Rydberg blockade on a line of 17, at detuning Δ = 1

17 atoms are numbered along a line, and first and second neighbours are blockaded. No such pair may be doubly excited. In units of half the Rabi frequency, H = −Σ σˣᵢ − Δk on the allowed configurations, where k counts excited atoms and Δ = 1. Bound the lowest energy E₀.

Bounds, including those on Hψ/ψ, ⟨k⟩ and the cliques' levels, are rounded outwards (lower ones down, upper ones up). Widths come from the printed bounds.

Keeping the blockade only inside the cliques {1,2,3}, {4,5,6}, {7,8,9}, {10,11,12}, {13,14,15}, {16,17} enlarges the space, which can only lower the energy. Each clique is then a superatom whose drive grows as √size, with lowest level −(1 + √(1 + 4×3))/2 > −2.303 and −(1 + √(1 + 4×2))/2 = −2, so E₀ ≥ −5×2.303 − 2 = −13.515.

Off-diagonal elements are ≤ 0, so E₀ ≥ min Hψ/ψ for any ψ > 0 (Barta). The N(k) configurations with k excitations leave at most F(k) atoms free to be excited. Take ψ = 0.8ᵏ. Then Hψ/ψ (last column) is lowest for an excited set that leaves the most free:
k | N | such a set | its free atoms | F | −k/0.8 − k − 0.8F ≥
0 | 1 | {} | {1…17} | 17 | −13.6
1 | 17 | {1} | {4…17} | 14 | −13.45
2 | 105 | {1,4} | {7…17} | 11 | −13.3
3 | 286 | {1,4,7} | {10…17} | 8 | −13.15
4 | 330 | {1,4,7,10} | {13…17} | 5 | −13
5 | 126 | {1,4,7,10,13} | {16,17} | 2 | −12.85
6 | 7 | {1,4,7,10,13,16} | {} | 0 | −13.5
So this ψ gives E₀ ≥ −13.60. From above, ψ = 0.75ᵏ weights the rows by N×0.5625ᵏ ≈ 1, 9.56, 33.2, 50.9, 33.0, 7.10, 0.222. The unrounded weights give ⟨k⟩ ≥ 2.944, so E₀ ≤ −(1 + 2/0.75)⟨k⟩ ≤ −10.79.

Now let ψ be any function of k. Barta gives E₀ ≥ −13.09 if every ratio r(k) = ψ(k+1)/ψ(k) has F(k)r(k) ≤ 13.09 − k − k/r(k−1). Rounding each down:
  r(0) = 13.09/17 → 0.77
  r(1) = (13.09 − 1 − 1/0.77)/14 → 0.77
  r(2) = (13.09 − 2 − 2/0.77)/11 → 0.772
  r(3) = (13.09 − 3 − 3/0.772)/8 → 0.775
  r(4) = (13.09 − 4 − 4/0.775)/5 → 0.785
  r(5) = (13.09 − 5 − 5/0.785)/2 → 0.86
and finally 13.09 − 6 − 6/0.86 ≈ 0.11 ≥ 0. This is a tridiagonal eigenproblem with squared off-diagonals (k+1)F(k) = 17, 28, 33, 32, 25, 12. Rayleigh's upper bound replaces F(k) by its mean (k+1)N(k+1)/N(k), giving 17, 2²×105/17 ≈ 24.7, 3²×286/105 ≈ 24.5, 4²×330/286 ≈ 18.5, 5²×126/330 ≈ 9.55, 6²×7/126 ≈ 2.00.

Or each excited atom brings its own factor:
atoms | neighbours | factor | true occupation ≈
1, 17 | 1: {2,3} | 0.84 | 0.50
2, 16 | 2: {1,3,4} | 0.84 | 0.11
3, 15 | 3: {1,2,4,5} | 0.61 | 0.04
4, 14 | 4: {2,3,5,6} | 0.84 | 0.31
5, 13 | 5: {3,4,6,7} | 0.84 | 0.17
6, 12 | 6: {4,5,7,8} | 0.61 | 0.08
7, 11 | 7: {5,6,8,9} | 0.84 | 0.23
8, 10 | 8: {6,7,9,10} | 0.84 | 0.20
9 | 9: {7,8,10,11} | 0.61 | 0.10
Of the 872 configurations, none is worse than the first of these three:
  {3,6,9,12,15} excited, none free: −5 − 5/0.61 ≥ −13.197
  {1,4,7,10,13,16} excited, none free: −6 − 6/0.84 ≥ −13.143
  {1,4,7,10,13,17} excited, none free: −6 − 6/0.84 ≥ −13.143
So E₀ ≥ −13.197, against −13.60 with one factor.

Barta's and Rayleigh's bounds, each optimized separately, with parameters counted after symmetry and widths relative to the 5.158 that driving provably gains below −6:
  ψ(k), from the two tridiagonal eigenvalues (6 parameters): [−13.0818, −10.8338], 44%
  a factor per excited atom (9 parameters): [−13.1455, −11.0392], 41%
  × a function of k (14 parameters): [−12.5442, −11.0602], 29%
  × a factor per free atom (22 parameters, 0.2 s): [−11.4698, −11.1441], 6.3%
  × pair factors at distance 2 in the blockade graph (28 parameters, 0.4 s): [−11.2941, −11.1483], 2.8%
  eigenvector (all 872 configurations): [−11.1581, −11.1580]

Eigenvectors also give E₀ ≥ −10.3614 at Δ = 0.75 and −12.0437 at 1.25. By concavity in Δ, the ground state's ⟨k⟩ lies between 4(11.158 − 10.3614) = 3.1864 and 4(12.0437 − 11.158) = 3.5428.